Ground-state bootstrap of a soft mode with two components

On the whole of ℝ², with ħ = 1, H = ½(p_x² + p_y²) + V and
  V = 0.25(x² + y²) + 0.5(x² + y²)² − 0.25x²y² + 0.25x − 3xy.
Bound the ground energy E₀ on both sides.

Bounds, including derived ones, are rounded outwards (lower ones down, upper ones up). Widths, growth factors and percentages come from the printed numbers, and keep two significant digits.

Expanded, V = 0.5x⁴ + 0.75x²y² + 0.5y⁴ + 0.25x² − 3xy + 0.25y² + 0.25x. The partial derivatives of V are
  V_x = 2x³ + 1.5xy² + 0.5x − 3y + 0.25
  V_y = 1.5x²y + 2y³ − 3x + 0.5y
Stationarity, ⟨[H, O]⟩ = 0, gives
  O = xp_x: ⟨p_x²⟩ = 2⟨x⁴⟩ + 1.5⟨x²y²⟩ + 0.5⟨x²⟩ − 3⟨xy⟩ + 0.25⟨x⟩
  O = yp_y: ⟨p_y²⟩ = 1.5⟨x²y²⟩ + 2⟨y⁴⟩ − 3⟨xy⟩ + 0.5⟨y²⟩
  O = p_x: 2⟨x³⟩ + 1.5⟨xy²⟩ + 0.5⟨x⟩ − 3⟨y⟩ + 0.25 = 0
  O = p_y: 1.5⟨x²y⟩ + 2⟨y³⟩ − 3⟨x⟩ + 0.5⟨y⟩ = 0
So E₀ = ⟨ε⟩, with ε = 1.5x⁴ + 2.25x²y² + 1.5y⁴ + 0.5x² − 6xy + 0.5y² + 0.375x.

Every state has ⟨O†O⟩ ≥ 0, and the ground state also has ⟨O†[H, O]⟩ ≥ 0, as O cannot lower its energy. For O = ∂_x + W, with a polynomial W, these are ⟨P⟩ ≥ 0 and ⟨N⟩ ≥ 0, where
  P = xV_x + W² − W_x, N = ½V_xx − 2WV_x + 0.5|∇W|², and likewise in the other variables.

From below:
  O = ∂_x + 0.2 + 1.4x − 1.1y − 0.1x² − 0.1y²: P₁ = 2.01x⁴ + 1.52x²y² + 0.01y⁴ − 0.28x³ + 0.22x²y − 0.28xy² + 0.22y³ + 2.42x² − 6.08xy + 1.17y² + 1.01x − 0.44y − 1.36
  O = ∂_y + 0.1 − 1.1x + 1.4y − 0.1x² − 0.1y²: P₂ = 0.01x⁴ + 1.52x²y² + 2.01y⁴ + 0.22x³ − 0.28x²y + 0.22xy² − 0.28y³ + 1.19x² − 6.08xy + 2.44y² − 0.22x + 0.48y − 1.39
  ε − 0.5P₁ − 0.5P₂ = 0.49x⁴ + 0.73x²y² + 0.49y⁴ + 0.03x³ + 0.03x²y + 0.03xy² + 0.03y³ − 1.305x² + 0.08xy − 1.305y² − 0.02x − 0.02y + 1.375
This equals 0.3 + vᵀGv, where the positive pivots of G's Gaussian elimination show that it is a sum of squares:
  v = (y², x², y, x, 1), G = [0.49, 0.365, 0.015, 0.015, −0.673; 0.365, 0.49, 0.015, 0.015, −0.673; 0.015, 0.015, 0.041, 0.04, −0.01; 0.015, 0.015, 0.04, 0.041, −0.01; −0.673, −0.673, −0.01, −0.01, 1.075], pivots ≈ 0.49, 0.22, 0.040, 0.0020, 0.011
Hence E₀ ≥ 0.3.

From above:
  O = ∂_x + 2.3x − 0.3y: N₃ = −9.2x⁴ + 1.2x³y − 6.9x²y² + 0.9xy³ + 0.7x² + 14.1xy − 1.05y² − 1.15x + 0.15y + 2.94
  O = ∂_y − 0.3x + 2.3y: N₄ = 0.9x³y − 6.9x²y² + 1.2xy³ − 9.2y⁴ − 1.05x² + 14.1xy + 0.7y² + 2.94
  −ε − 0.193N₃ − 0.194N₄ + 0.044V_x + 0.018V_y = 0.2756x⁴ − 0.4062x³y + 0.4203x²y² − 0.4065xy³ + 0.2848y⁴ + 0.088x³ + 0.027x²y + 0.066xy² + 0.036y³ − 0.4314x² + 0.5433xy − 0.43315y² − 0.18505x − 0.15195y − 1.12678
This equals −1.44 + vᵀGv:
  v = (y², xy, x², y, x, 1), G = [0.2848, −0.20325, 0.096, 0.018, 0.099, −0.24; −0.20325, 0.2283, −0.2031, −0.066, −0.081, 0.26; 0.096, −0.2031, 0.2756, 0.0945, 0.044, −0.24; 0.018, −0.066, 0.0945, 0.04685, 0.01165, −0.075975; 0.099, −0.081, 0.044, 0.01165, 0.0486, −0.092525; −0.24, 0.26, −0.24, −0.075975, −0.092525, 0.31322], pivots ≈ 0.28, 0.083, 0.026, 0.012, 0.011, 0.0059
Hence E₀ ≤ 1.44.

Give weight 1 to x and y and weight 2 to each momentum. Both conditions, for all O up to a total weight, and stationarity, for products of two such O, form a semidefinite program in the moments. Its least and greatest ⟨H⟩ bound E₀, and its duals are checked exactly. The width between the bounds is relative to the zero-point energy, E₀ − min V ≈ 2.09.

constraints | free moments | lower | upper | width | seconds
⟨V⟩ with position moments only | 14 | −1.1095 | none | — | 0.02
weight 2, without ⟨O†[H, O]⟩ ≥ 0 | 11 | 0.42 | none | — | 0.02
weight 2 (8 operators) | 17 | 0.42 | 1.36 | 0.45 | 0.04
weight 3 (16 operators) | 35 | 0.957 | 1.154 | 0.094 | 0.1
weight 4 (30 operators) | 52 | 0.97916 | 0.996 | 0.0081 | 0.5
weight 5 (50 operators) | 85 | 0.9793952 | 0.979413 | 8.5×10⁻⁶ | 2
weight 6 (80 operators) | 115 | 0.97939670 | 0.97939677 | 3.3×10⁻⁸ | 11

Trial states give E₀ ≤ 1.16 (Hartree product) and E₀ ≤ 0.97939673 (44 oscillator states a variable). The bootstrap's upper bound passes the first at weight 3.

With constraints left out at weight 5, each bound's distance from the opposite end of the best interval, [0.97939670, 0.97939673], grows by the factor in brackets:

restriction | lower | upper
no O above weight 2 mixes variables | 0.9721 (×4800) | 1.067 (×5400)
⟨O†O⟩ only without momenta | 0.979355 (×27) | 0.9823 (×180)
⟨O†O⟩ only to weight 4 | 0.9793882 (×5.6) | 0.9812 (×110)
no O of weight 5 acts on x | 0.979306 (×59) | 0.9876 (×500)
no O of weight 5 acts on y | 0.979307 (×59) | 0.9870 (×470)

The same constraints bound other means. The further columns are uncertified.

mean of | certified at weight 5 | a loose optimum at weight 2, without ⟨O†[H, O]⟩ ≥ 0 | Hartree product state
x | [−0.25886, −0.25877] | −0.043 | −0.54
y | [−0.21711, −0.21703] | −0.0093 | −0.50
x² | [0.48194, 0.48197] | 0.75 | 0.54
y² | [0.46500, 0.46503] | 0.75 | 0.51
xy | [0.26877, 0.26880] | 0.55 | 0.27
x⁴ | [0.55649, 0.55654] | 0.58 | 0.65
p_x² | [0.87946, 0.87950] | 0.72 | 1.03

The variance of y is at least 0.417, so the dipole sum rule makes its polarizability at least 4 × 0.417² ≥ 0.695. A Gaussian with variances 0.24 and 0.24, centred at (−0.54, −0.5), gives E₀ ≤ 1.184, above the best upper bound by 9.8% of the zero-point energy. The harmonic approximation min V + ½Σω, with min V ≈ −1.109 and ω ≈ 2.33, 2.63, gives 1.371, which is provably too high.